Weighted cluster bounds for the Kondo lattice model on the chain of corner-sharing tetrahedra at n = 13/9

Spin-½ electrons move on an infinite one-dimensional lattice with sites A, B and C in each cell. Each site i also has a localized spin ½, labelled i′. Each cell's bonds, with the far end's cell offset in brackets, are of three types:
  α: A–B, A–C, B–A(1), C–A(1)
  β: B–C
  γ: A–A(1)
Coordination numbers are 6 for A, and 3 for B and C.

  H = −Σ_bonds t T_ij + Σ_sites J_K S_i·S_i′,

with T_ij = Σ_σ (c†_iσ c_jσ + h.c.), n_i = n_i↑ + n_i↓ and S_i the spin at i. Here t = 1 and J_K = 6. There are n = 13/9 electrons per site, or 13/3 per cell, and e is the ground-state energy per site. How well do clusters of 2 to 5 sites, and stars, bound e from below?

Bounds are rounded outwards (lower ones down, upper ones up), and levels are rounded down unless marked “about”. Unless stated otherwise, gaps and percentages come from the printed numbers.

Single bonds. Sharing each site's terms equally among its bonds writes H − μ Σ n_i, with μ = 4.4, as a sum of two-site operators h.
  α, 4 per cell (1 = A, 2 = B): h = −T_12 + S_1·S_1′ + 2 S_2·S_2′ − (11/15) n_1 − (22/15) n_2. With N = 0 to 4 electrons the lowest levels are 0, −3.3634, −5.0122, −5.2161 and −4.4.
  β, 1 per cell (1 = B, 2 = C): h = −T_12 + 2(S_1·S_1′ + S_2·S_2′) − (22/15)(n_1 + n_2). The levels are 0, −59/30 − √3 ≥ −3.6988, −103/30 − 0.5√33 ≥ −6.3057, −4.9 − √3 ≥ −6.6321 and −88/15.
  γ, 1 per cell (1 = A, 2 = A): h = −T_12 + (S_1·S_1′ + S_2·S_2′) − (11/15)(n_1 + n_2). The levels are 0, −59/60 − 0.5√7 ≥ −2.3063, −3.7740, −2.45 − 0.5√7 ≥ −3.7729 and −44/15.
A cell has ⟨Σ n_i⟩ = 13/3, so e ≥ [4 × (−5.2161) − 6.6321 − 3.774 + 4.4 × 13/3]/3 ≥ −4.0680.

Stars. Give each site its own terms, with μ = 4.2, and half of each of its bonds. Its neighbours then enter through a single orbital 2, with hopping ½√(Σt²).
  A: Σt² = 6 × 1², so h = −√1.5 T_12 + 6 S_1·S_1′ − 4.2 n_1, with lowest levels 0, −8.8692, −9.6540, −8.55 − 0.05√609 ≥ −9.7839 and −8.4 for N = 0 to 4.
  B and C: Σt² = 3 × 1², so h = −√0.75 T_12 + 6 S_1·S_1′ − 4.2 n_1, with lowest levels 0, −8.7854, −9.2870, −8.55 − 0.05√309 ≥ −9.4290 and −8.4 for N = 0 to 4.
So e ≥ [−9.7839 + 2 × (−9.4290) + 4.2 × 13/3]/3 ≥ −3.4807.

Upper bounds come from trial states. Uncorrelated sites, filled at random so as to minimize just the on-site terms, have energy −2.5. A Fermi sea among frozen local spins (a net spin of 0.22 per site) gives e ≤ −1.5964. Matrix-product states of bond dimension 16, 40 and 100 give e ≤ −3.0550, −3.0597 and −3.0612. A gap is the distance from a lower bound to −3.0612, relative to the energy −2.5 + 3.0612 = 0.5612 gained over the uncorrelated sites.

Anderson's clusters. Averaging a ground state over the lattice's symmetries keeps its energy and gives equivalent terms equal means. The equivalent sites are B ~ C. So if a cluster operator h has the same total coefficient, for each type of term, as one cell of H − μ Σ n_i, then 3e − (13/3)μ = ⟨h⟩, which is at least the lowest level λ of h over all sectors of particle number and Sᶻ. Each bound has its own best μ, and a cluster's means refer to a mixture of the lowest states of h with the right density. Several clusters (I, II, …) may share h, and then their λ add. In equal sharing, each of them counts once for every symmetric copy that it has per cell. The table gives the lower bound on e when each total is shared equally, and when the shares are optimized. Sites are named by position, so B1 is site B of cell 1.
row | sites | shape | bonds | largest sector | equal weights | optimized | gap | seconds
(a) | A0 B0 C0; A0 B0 A1 | triangle; triangle | 2α 1β; 2α 1γ | 56 | −3.3916 | −3.3811 | 57% | 0.1
(b) | A0 B0 C0 A1 | complete graph | 4α 1β 1γ | 346 | −3.1753 | −3.1753 | 20% | <0.1
(c) | A0 B0 C0 A1 B1 | four triangles, one dangling site | 5α 1β 1γ | 2252 | −3.1903 | −3.1579 | 17% | 1
With equal weights (c) loses to some smaller cluster.

Number the sites as listed, from 1. Row (a) has bonds α 12 13, β 23 in I and α 12 23, γ 13 in II. Its optimized weights, at μ = 5.39, round to
  h on I = −1.92(T_12 + T_13)/2 − T_23 + 1.99 S_1·S_1′ + 7.81(S_2·S_2′ + S_3·S_3′)/2 − 1.66 n_1 − 6.89(n_2 + n_3)/2.
  h on II = −2.08(T_12 + T_23)/2 − T_13 + 4.01(S_1·S_1′ + S_3·S_3′)/2 + 4.19 S_2·S_2′ − 3.73(n_1 + n_3)/2 − 3.89 n_2.
With 0, 1, 2, … electrons the lowest levels are about 0.00, −7.33, −13.35, −16.59, −17.696, −17.696, −17.10 on I; 0.00, −7.52, −11.71, −14.71, −15.804, −15.802, −15.24 on II. The proved minima give e ≥ [−17.6961 − 15.8043 + 5.39 × 13/3]/3 ≥ −3.3813. A separate certificate, not shown, has less rounded coefficients, and its own minima over all particle numbers give −3.3811.

Row (c) has bonds α 12 13 24 34 45, β 23, γ 14. In its certificate, at μ = 4.72, h is the sum over rows of the coefficient times the average of the operators.
operators | equal share | mean at equal shares (uncertified) | optimized coefficient, rounded
T_ij on α bonds, total −4:
  T_12, T_13 | 2/5 | 0.38 | −1.66
  T_24, T_34 | 2/5 | 0.29 | −1.93
  T_45 | 1/5 | 0.54 | −0.41
S_i·S_i′ on A, total 6:
  S_1·S_1′ | 1/2 | −0.50 | 3.5
  S_4·S_4′ | 1/2 | −0.43 | 2.5
S_i·S_i′ on B and C, total 12:
  S_2·S_2′, S_3·S_3′ | 2/3 | −0.47 | 9.48
  S_5·S_5′ | 1/3 | −0.14 | 2.52
n_i on A, total −4.72:
  n_1 | 1/2 | 1.30 | −2.74
  n_4 | 1/2 | 1.38 | −1.98
n_i on B and C, total −9.44:
  n_2, n_3 | 2/3 | 1.35 | −7.52
  n_5 | 1/3 | 1.80 | −1.92
The terms that leave no choice add −T_23 − T_14.
The levels are about 0.00, −8.58, −15.63, −21.08, −25.09, −28.70, −29.86, −29.928, −29.926, −29.19, −28.32. The proved minimum gives e ≥ [−29.9278 + 4.72 × 13/3]/3 ≥ −3.1582. A separate certificate with less rounded coefficients gives −3.1579. Equal weights let ⟨n_5⟩ exceed ⟨n_2⟩ by 0.45, and the optimum brings both to about 1.46.

Reweighting (c) gains 0.0324, or 25% of its gap at equal weights. By the unrounded bounds of separate runs, reweighting only n_i gives 41% of that gain, only S_i·S_i′ gives 40% and only T_ij gives 35%. Reweighting all but n_i gives 92%, all but S_i·S_i′ gives 93% and all but T_ij gives 42%.

The gap 0.0967 of (c) splits among the terms of H by the difference of their uncertified means:
term | coefficient per site | mean in the bound | in the best trial state | part of the gap
T_ij on α bonds | −4/3 | 0.3210 | 0.2919 | 0.0388
T_ij on β bonds | −1/3 | 0.3972 | 0.4298 | −0.0109
T_ij on γ bonds | −1/3 | 0.4027 | 0.2425 | 0.0534
S_i·S_i′ on A | 2 | −0.4270 | −0.4309 | −0.0078
S_i·S_i′ on B and C | 4 | −0.4023 | −0.3965 | 0.0232

Result: −3.1579 ≤ e ≤ −3.0612, a gap of 17%. The lower bound comes from the separate certificate for row (c).